Hydrogen in a hard sphere with an electric field and a magnetic field

In atomic units and without spin, H = ½(p + A)² − 1/r + 0.3z, with A = 0.45(−y, x, 0), in the continuum ball r < 4, with ψ = 0 at its wall. Enclose E, the lowest level with L_z = −1. Levels are counted within that sector.

Bounds are rounded outwards (lower ones and floors down, upper ones up). Gaps come from the printed numbers.

Split off U = 0.3z + 0.10125(x² + y²), which is at least −1.2 in the ball. The rest, including 0.45L_z, separates, and local energies bound its first levels:
level | orbital | at least | with U = −1.2
1 | 2p | −0.3065 | −1.5065
2 | 3d | 0.1713 | −1.0287
3 | 4f | 0.6930 | −0.5070
4 | 3p | 0.8115 | −0.3885
5 | 5g | 1.2799 | 0.0799
6 | 4d | 1.6184 | 0.4184
7 | 6h | 1.9369 | 0.7369

Try f = r(4 − r)Y(1, −1), where Y(ℓ, m) are normalized spherical harmonics with Condon–Shortley signs.
  zY(1, −1) = r[(√5/5)Y(2, −1)], and ⟨r⟩ = 5/2.
  (x² + y²)Y(1, −1) = r²[(4/5)Y(1, −1) − (2√14/35)Y(3, −1)], and ⟨r²⟩ = 20/3.
With ⟨½p²⟩ = 21/32 and ⟨1/r⟩ = 7/16, E ≤ 0.65625 − 0.4375 − 0.45 + 0.54 ≤ 0.3088, and the variance is 0.5498. Temple's bound E ≥ ⟨H⟩ − variance/(ρ − ⟨H⟩) needs a floor ρ under level 2 but above ⟨H⟩, and −1.0287 is too low.

To raise it, replace U by sU − 1.2(1 − s), so that every level rises with s. A floor ρ for one level then stays valid at larger s. There, each negative root of (H − ρ)v = μ(H − ρ)²v in a basis gives a floor ρ + 1/μ for one of the levels below (Lehmann). With 105 polynomials, and each s chosen beforehand from their Ritz values:
s | floor used | new floors, from level 1 | seconds, given the matrices
0.15 | 0.7369 for level 7 | −1.2694, −0.7947, −0.2690, −0.1403, 0.3235, 0.6496 | 0.004
0.3 | 0.6496 for level 6 | −1.0442, −0.5675, −0.0357, 0.1078, 0.5647 | 0.004
0.55 | 0.5647 for level 5 | −0.6952, −0.2043, 0.3479, 0.5148 | 0.004
0.6 | 0.5148 for level 4 | −0.6292, −0.1340, 0.4240 | 0.003
1 | 0.4240 for level 3 | −0.1423, 0.4047 | 0.003
With ρ = 0.4047 as the floor for level 2, the single function f gives E ≥ 0.30875 − 0.5498/0.09595 ≥ −5.5. Three orthogonal functions, each normalized, do better:
function | row of H | row of H² | coefficient
r(4 − r)Y(1, −1) | 0.309, 0.566, 0.346 | 0.6451, 1.6109, 0.4044 | 10
r(4 − r)(r − 5/2)Y(1, −1) | 0.566, 1.544, 0.161 | 1.6109, 5.6819, 0.7453 | −3
r²(4 − r)Y(2, −1) | 0.346, 0.161, 0.771 | 0.4044, 0.7453, 1.7366 | −1
That mixture has ⟨H⟩ ≈ 5.653/110 ≈ 0.051, ⟨H²⟩ ≈ 17.1135/110 ≈ 0.1556 and variance 0.153, so −0.39 ≤ E ≤ 0.06.

Lehmann's lower bound is Temple's for the best mixture. Here it and Ritz's upper bound use polynomials in r, x, y and z that vanish at the wall, and Δ ≈ 0.547 is the distance to level 2.
degree | functions | Lehmann from 0.4047 | Ritz | gap/Δ | seconds, given the matrices
2 | 1 | −5.5 | 0.4 | 11 | 0.002
3 | 3 | −0.38 | 0.00 | 0.69 | 0.002
4 | 6 | −0.166 | −0.101 | 0.12 | 0.002
5 | 10 | −0.149 | −0.132 | 0.031 | 0.003
6 | 15 | −0.1430 | −0.1404 | 0.0048 | 0.003
8 | 28 | −0.142249 | −0.142205 | 8.0e-5 | 0.003
10 | 45 | −0.1422394 | −0.1422369 | 4.6e-6 | 0.004
12 | 66 | −0.142237287 | −0.142237244 | 7.9e-8 | 0.005
The first floor, −1.0287, is below E itself.

The best function has ⟨z⟩ ≈ −1.25 (f has 0) and ⟨x² + y²⟩ ≈ 3.04 (f has 5.33), and its largest weights are 0.6443 on Y(1, −1), 0.2658 on Y(2, −1), 0.0744 on Y(3, −1), 0.0134 on Y(4, −1) and 0.0018 on Y(5, −1) (uncertified).

Scaling the applied fields:
factor | steps in s | level 2's floor before | after | lower | upper
0.1 | 1 | 0.4563 | 0.5791 | 0.100769 | 0.100770
0.3 | 1 | 0.1263 | 0.5109 | 0.028133 | 0.028134
0.7 | 3 | −0.5337 | 0.4312 | −0.078140 | −0.078139
1 | 5 | −1.0287 | 0.4047 | −0.142238 | −0.142237
1.3 | 6 | −1.5237 | 0.3911 | −0.206743 | −0.206742